Ground-state bootstrap of a Fermi–Pasta–Ulam–Tsingou chain with fixed ends

On the whole of ℝ², with ħ = 1, H = 0.5p_x² + 0.125p_y² + V and
  V = −[x² + (y − x)² + y²] + 0.5[x³ + (y − x)³ − y³] + [x⁴ + (y − x)⁴ + y⁴] − y².
Bound the ground energy E₀ on both sides.

Bounds, including derived ones, are rounded outwards (lower ones down, upper ones up). Widths, growth factors and percentages come from the printed numbers, and keep two significant digits.

Expanded, V = 2x⁴ − 4x³y + 6x²y² − 4xy³ + 2y⁴ + 1.5x²y − 1.5xy² − 2x² + 2xy − 3y². The partial derivatives of V are
  V_x = 8x³ − 12x²y + 12xy² − 4y³ + 3xy − 1.5y² − 4x + 2y
  V_y = −4x³ + 12x²y − 12xy² + 8y³ + 1.5x² − 3xy + 2x − 6y
Stationarity, ⟨[H, O]⟩ = 0, gives
  O = xp_x: ⟨p_x²⟩ = 8⟨x⁴⟩ − 12⟨x³y⟩ + 12⟨x²y²⟩ − 4⟨xy³⟩ + 3⟨x²y⟩ − 1.5⟨xy²⟩ − 4⟨x²⟩ + 2⟨xy⟩
  O = yp_y: ⟨p_y²⟩ = −16⟨x³y⟩ + 48⟨x²y²⟩ − 48⟨xy³⟩ + 32⟨y⁴⟩ + 6⟨x²y⟩ − 12⟨xy²⟩ + 8⟨xy⟩ − 24⟨y²⟩
  O = p_x: 8⟨x³⟩ − 12⟨x²y⟩ + 12⟨xy²⟩ − 4⟨y³⟩ + 3⟨xy⟩ − 1.5⟨y²⟩ − 4⟨x⟩ + 2⟨y⟩ = 0
  O = p_y: −4⟨x³⟩ + 12⟨x²y⟩ − 12⟨xy²⟩ + 8⟨y³⟩ + 1.5⟨x²⟩ − 3⟨xy⟩ + 2⟨x⟩ − 6⟨y⟩ = 0
So E₀ = ⟨ε⟩, with ε = 6x⁴ − 12x³y + 18x²y² − 12xy³ + 6y⁴ + 3.75x²y − 3.75xy² − 4x² + 4xy − 6y².

Every state has ⟨O†O⟩ ≥ 0, and the ground state also has ⟨O†[H, O]⟩ ≥ 0, as O cannot lower its energy. For O = ∂_x + W, with a polynomial W, these are ⟨P⟩ ≥ 0 and ⟨N⟩ ≥ 0, where
  P = xV_x + W² − W_x, N = ½V_xx − 2WV_x + 0.5W_x² + 0.125W_y², and likewise in the other variables, with their own ⟨p²⟩ from above as the first term of P.

From below:
  O = ∂_x + 1.6x − 0.7y + 0.2x² + 0.7xy − 0.4y²: P₁ = 8.04x⁴ − 11.72x³y + 12.33x²y² − 4.56xy³ + 0.16y⁴ + 0.64x³ + 4.96x²y − 3.76xy² + 0.56y³ − 1.44x² − 0.24xy + 0.49y² − 0.4x − 0.7y − 1.6
  O = ∂_y + 0.2 − 0.7x + 1.3y + x² − 1.4xy − 0.3y²: P₂ = x⁴ − 18.8x³y + 49.36x²y² − 47.16xy³ + 32.09y⁴ − 1.4x³ + 10.56x²y − 15.22xy² − 0.78y³ + 0.89x² + 5.62xy − 22.43y² + 1.12x + 1.12y − 1.26
  ε − 0.5P₁ − 0.125P₂ = 1.855x⁴ − 3.79x³y + 5.665x²y² − 3.825xy³ + 1.90875y⁴ − 0.145x³ − 0.05x²y + 0.0325xy² − 0.1825y³ − 3.39125x² + 3.4175xy − 3.44125y² + 0.06x + 0.21y + 0.9575
This equals −0.76 + vᵀGv, where the positive pivots of G's Gaussian elimination show that it is a sum of squares:
  v = (y², xy, x², y, x, 1), G = [1.90875, −1.9125, 1.81, −0.09125, −0.038, −1.76; −1.9125, 2.045, −1.895, 0.05425, 0.057, 1.75; 1.81, −1.895, 1.855, −0.082, −0.0725, −1.73; −0.09125, 0.05425, −0.082, 0.07875, −0.04125, 0.105; −0.038, 0.057, −0.0725, −0.04125, 0.06875, 0.03; −1.76, 1.75, −1.73, 0.105, 0.03, 1.7175], pivots ≈ 1.9, 0.13, 0.087, 0.060, 0.027, 0.021
Hence E₀ ≥ −0.76.

Give weight 1 to x and y and weight 2 to each momentum. Both conditions, for all O up to a total weight, and stationarity, for products of two such O, form a semidefinite program in the moments. Its least and greatest ⟨H⟩ bound E₀, and its duals are checked exactly. The width between the bounds is relative to the zero-point energy, E₀ − min V ≈ 2.01.

constraints | free moments | lower | upper | width | seconds
⟨V⟩ with position moments only | 14 | −1.9163 | none | — | 0.01
weight 2, without ⟨O†[H, O]⟩ ≥ 0 | 11 | −0.62 | none | — | 0.02
weight 2 (8 operators) | 15 | −0.62 | 0.70 | 0.66 | 0.04
weight 3 (16 operators) | 33 | 0.040 | 0.36 | 0.16 | 0.1
weight 4 (30 operators) | 50 | 0.0951 | 0.169 | 0.037 | 0.6
weight 5 (50 operators) | 83 | 0.096733 | 0.1041 | 0.0037 | 3
weight 6 (80 operators) | 113 | 0.09676323 | 0.096779 | 7.8×10⁻⁶ | 16
weight 7 (120 operators) | 165 | 0.09676393 | 0.09676399 | 3.0×10⁻⁸ | 74

Trial states give E₀ ≤ 0.23 (Hartree product) and E₀ ≤ 0.09676395 (44 oscillator states a variable). The bootstrap's upper bound passes the first at weight 4.

With constraints left out at weight 5, each bound's distance from the opposite end of the best interval, [0.09676393, 0.09676395], grows by the factor in brackets:

restriction | lower | upper
no product of two momenta | 0.0951 (×54) | 0.158 (×8.3)
no O above weight 2 mixes variables | 0.044 (×1700) | 0.27 (×24)
⟨O†O⟩ only without momenta | 0.0941 (×86) | 0.141 (×6.0)
⟨O†O⟩ only to weight 4 | 0.09652 (×7.9) | 0.139 (×5.8)
no O of weight 5 acts on y | 0.0952 (×51) | 0.166 (×9.4)

The same constraints bound other means. The further columns are uncertified.

mean of | certified at weight 5 | a loose optimum at weight 2, without ⟨O†[H, O]⟩ ≥ 0 | Hartree product state
x | [−0.043, −0.004] | 0.039 | −0.37
y | [−0.089, −0.019] | 0.046 | −0.61
x² | [0.3913, 0.3935] | 0.51 | 0.41
y² | [0.509, 0.526] | 0.77 | 0.49
xy | [0.2441, 0.2527] | 0.35 | 0.22
x⁴ | [0.3830, 0.3877] | 0.47 | 0.42
p_x² | [1.016, 1.037] | 0.84 | 0.96

The variance of y is at least 0.501, so the dipole sum rule makes its polarizability at least 16 × 0.501² ≥ 4.016. A Gaussian with variances 0.25 and 0.1, centred at (−0.37, −0.63), gives E₀ ≤ 0.276, above the best upper bound by 8.9% of the zero-point energy. The harmonic approximation min V + ½Σω, with min V ≈ −1.916 and ω ≈ 1.61, 2.96, gives 0.369, which is provably too high.